Lower bounds from smaller clusters, for a negative biexciton with hole mass 1 and electron mass 5 in a plane

Five point charges move in a continuous plane, with H = Σ pᵢ²/2mᵢ + Σᵢ<ⱼ qᵢqⱼ/rᵢⱼ and ħ = 1. Particles 1 to 5 have charges −1, −1, −1, +1, +1 and masses 5, 5, 5, 1, 1. E is the bottom of the spectrum, at zero total momentum. No exclusion principle is imposed, as if identical particles were bosons or all had different internal states. Labels such as 14 name groups of particles. Bound E by splitting H.

Bounds are rounded outwards (lower ones down, upper ones up). Gaps, and percentages of them, come from the printed numbers.

If H is split into pieces, E is at least the sum of their ground energies. An attraction −g/r with kinetic energy νk²/2, where the momentum k is conjugate to the separation, has the ground energy −2g²/ν. An isolated pair has ν = 1/mᵢ + 1/mⱼ:
attracting pairs | g | ν | energy alone
14, 15, 24, 25, 34, 35 | 1 | 1.2 | −5/3

Drop the repulsions (12, 13, 23, 45) and divide each particle's kinetic energy equally among its attractions. Rounded down, the pairs get ν₁₄ = ν₁₅ = ν₂₄ = ν₂₅ = ν₃₄ = ν₃₅ = 13/30, so E ≥ −2[6 × 1/(13/30)] ≥ −27.693. Tuning the shares was found to gain under 1%.

At zero total momentum p₁ can be eliminated, and any combination Σcₙpₙ with cⱼ − cᵢ = 1 (and c₁ = 0) is conjugate to the separation of i and j. A semidefinite program picks
k₁₄ = 0.392p₂ + 0.392p₃ + p₄ + 0.284p₅, ν₁₄ = 0.65
k₁₅ = 0.392p₂ + 0.392p₃ + 0.284p₄ + p₅, ν₁₅ = 0.65
k₂₄ = −0.392p₂ + 0.608p₄ − 0.108p₅, ν₂₄ = 0.65
k₂₅ = −0.392p₂ − 0.108p₄ + 0.608p₅, ν₂₅ = 0.65
k₃₄ = −0.392p₃ + 0.608p₄ − 0.108p₅, ν₃₄ = 0.65
k₃₅ = −0.392p₃ − 0.108p₄ + 0.608p₅, ν₃₅ = 0.65
To three decimals, Σνk² is 0.4p₂² + 0.4p₃² + 1.198p₄² + 1.198p₅² + 0.4p₂·p₃ + 0.4p₂·p₄ + 0.4p₂·p₅ + 0.4p₃·p₄ + 0.4p₃·p₅ + 0.397p₄·p₅, and twice the kinetic energy is 0.4p₂² + 0.4p₃² + 1.2p₄² + 1.2p₅² + 0.4p₂·p₃ + 0.4p₂·p₄ + 0.4p₂·p₅ + 0.4p₃·p₄ + 0.4p₃·p₅ + 0.4p₄·p₅. Unrounded, the latter minus the former is positive semidefinite. So E ≥ −2[6 × 1/0.65] ≥ −18.462.

A triple can also keep part of a repulsion. Each takes a positive part of the kinetic form, which fixes its three ν (rounded here, with their shares of the isolated values; the rest of each is spent in triples that lack that pair). Its energy is at least inf (hφ)/φ for its Hamiltonian h and any φ > 0 (Barta). Here log φ is a polynomial of 255 terms in compactified distances, and Bernstein expansions verify the infimum. With optimized shares:
145 (and likewise 245, 345): potential −0.24/r₁₄ − 0.24/r₁₅ + (1/3)/r₄₅, with ν₁₄ = 0.2066 (17%), ν₁₅ = 0.2066 (17%), ν₄₅ = 0.0261 (1.3%). Its pair 14 alone would have −0.5576, and the triple is above −0.5632.
124 (and likewise 125, 134, 135, 234, 235): potential −0.38/r₁₄ − 0.38/r₂₄ + 0.5/r₁₂, with ν₁₄ = 0.3696 (31%), ν₂₄ = 0.3696 (31%), ν₁₂ = 0.0188 (4.7%). Its pair 14 alone would have −0.7814, and the triple is above −0.8424.
So E ≥ −3 × 0.5632 − 6 × 0.8424 ≥ −6.744.

From above, 300 correlated Gaussians give E ≤ −4.348, in ball arithmetic. Relative to that energy:
pieces | E ≥ | gap | seconds
pairs, equal shares | −27.693 | 537% | –
pairs, mixed momenta | −18.462 | 325% | 0.01
triples | −6.744 | 55% | 60
Thus −6.744 ≤ E ≤ −4.348, from the row for triples. Triples close 83% of the gap that pairs leave.

The rest is uncertified. The triples' own trial energies add up to −6.683, so up to about 2.5% of their gap comes from bounding them, and the rest from the splitting. With the repulsions dropped, the best triples would give about −17.4. In the Gaussian state the repulsion is 4.02 (12, 13, 23) and 1.59 (45), or 40% of the pairs' gap of 14.114. Each triple's mean in that state exceeds its bound. The last column is the loss, relative to |E|, of the best splitting without that triple and its copies.
triple | mean | excess, over all copies | loss without it
145 (×3) | −0.2770 | 0.8586 | 28%
124 (×6) | −0.5862 | 1.5372 | 177%

The relaxations' optimal ⟨1/r⟩, beside the Gaussian state's:
pairs | coupling | pairs' optimum | triples' optimum | Gaussians
12, 13, 23 | +1 | dropped | 1.2 | 1.34
14, 15, 24, 25, 34, 35 | −1 | 6.15 | 3.0 | 2.38
45 | +1 | dropped | 0.96 | 1.59